Ground state of a quantum tree with four Dirichlet ends

The wires are AD, CF, FH, IJ, HO of length 2; DE, DG, FO, JO of length 3; AB, AC, HI, IL, JK, CO of length 6. On each, the Hamiltonian is −d²/dx². At an end marked O, ψ = 0. At the vertices A to L, ψ is continuous and its outgoing slopes add up to zero. Bound the lowest level λ₁.

Bounds are rounded outwards (lower ones down, upper ones up), and the tabulated energies are rounded up. Gaps come from the printed bounds.

The total length is 58, and cutting AB, AC, AD, DE, DG, IL or JK would isolate a part from O, so rearrangement onto an interval with one free end gives λ₁ ≥ π²/13456 ≥ 0.000733.

The torsion function w solves −w″ = 1. Its vertex values, named after the vertices, obey Σ(own − neighbour's)/ℓ = Σℓ/2, summed over a vertex's wires, of lengths ℓ:

5A − B − C − 3D = 42
−A + B = 18
−A + 5C − 3F = 42
−3A + 7D − 2E − 2G = 24
−2D + 2E = 9
−3C + 8F − 3H = 21
−2D + 2G = 9
−3F + 7H − I = 30
−H + 5I − 3J − L = 42
−3I + 6J − K = 33
−J + K = 18
−I + L = 18

So (A, B, C, D, E, F, G, H, I, J, K, L) = (23199, 25719, 8919, 25159, 25789, 5172, 25789, 3893, 7535, 5949, 8469, 10055)/140.

wire | ℓ | w, with x from the first end | maximum | ∫w | ∫w²
AB | 6 | 23199/140 + 6x − x²/2 | 183.7 at B | 1066.2 | 189651.8
AC | 6 | 23199/140 − 14x − x²/2 | 165.7 at A | 706.2 | 88342.6
AD | 2 | 23199/140 + 8x − x²/2 | 179.7 at D | 346.1 | 59918.7
CF | 2 | 8919/140 − 3467x/280 − x²/2 | 63.71 at C | 101.3 | 5252.0
DE | 3 | 25159/140 + 3x − x²/2 | 184.2 at E | 548.1 | 100151.1
DG | 3 | 25159/140 + 3x − x²/2 | 184.2 at G | 548.1 | 100151.1
FH | 2 | 1293/35 − 999x/280 − x²/2 | 1293/35 at F | 785/12 | 2153.6
HI | 6 | 3893/140 + 1027x/140 − x²/2 | 1507/28 at I | 9201/35 | 11867.3
IJ | 2 | 1507/28 − 653x/140 − x²/2 | 1507/28 at I | 97.0 | 4724.1
IL | 6 | 1507/28 + 6x − x²/2 | 2011/28 at L | 5529/14 | 26167.6
JK | 6 | 5949/140 + 6x − x²/2 | 60.49 at K | 327.0 | 17989.6
CO | 6 | 8919/140 − 2133x/280 − x²/2 | 63.71 at C | 209.1 | 9328.7
FO | 3 | 1293/35 − 757x/70 − x²/2 | 1293/35 at F | 57.7 | 1449.9
HO | 2 | 3893/140 − 3613x/280 − x²/2 | 27.81 at H | 28.5 | 534.3
JO | 3 | 5949/140 − 1773x/140 − x²/2 | 42.49 at J | 66.0 | 1903.3

For a positive function, the least value of −w″/w is a lower bound (Barta), so λ₁ ≥ 1/max w ≥ 0.005428. As a trial state, w gives λ₁ ≤ ∫w/∫w² ≈ 4824.5/619586, at most 0.007787.

Grounding one more vertex (ψ = 0 there) gives a lowest level of at most λ₂. The new torsion function peaks at 67.53 for A, 77.73 for B, 241/2 for C, 68.07 for D, 68.90 for E, 313/2 for F, 68.90 for G, 7973/46 for H, 180.3 for I, 181.8 for J, 183.3 for K and 182.5 for L. With A grounded it has B = 18, C = 3513/193, D = 14, E = 37/2, F = 3153/193, G = 37/2, H = 3544/193, I = 9559/193, J = 7704/193, K = 11178/193, L = 13033/193 and peaks at L, so Barta gives λ₂ ≥ 0.0148.

The energy of w is 4824.5/619586 ≈ 0.0077867, and its variance is 58/619586 − 0.0077867² ≈ 3.298×10⁻⁵. Temple's bound is 0.0077867 − 3.298×10⁻⁵/(0.0148 − 0.0077867), so λ₁ ≥ 0.003084, no better than Barta's 0.005428. Each further step solves −v″ = w and replaces w by v. The table gives its energy and variance, and Temple's bound both with λ₂ ≥ 0.0148 and with λ₂ ≥ 0.0202, which an exact count of levels proves.

step | upper | variance | lower, with 0.0148 | with 0.0202 | smaller gap/upper | time so far
1 | 0.007787 | 3.298×10⁻⁵ | 0.003084 | 0.005130 | 34% | <1 ms
2 | 0.006658 | 1.744×10⁻⁶ | 0.006443 | 0.006529 | 1.9% | 2 ms
3 | 0.006548 | 1.8×10⁻⁷ | 0.006526 | 0.006534 | 0.21% | 5 ms
4 | 0.0065359 | 1.83×10⁻⁸ | 0.0065336 | 0.0065345 | 0.021% | 8 ms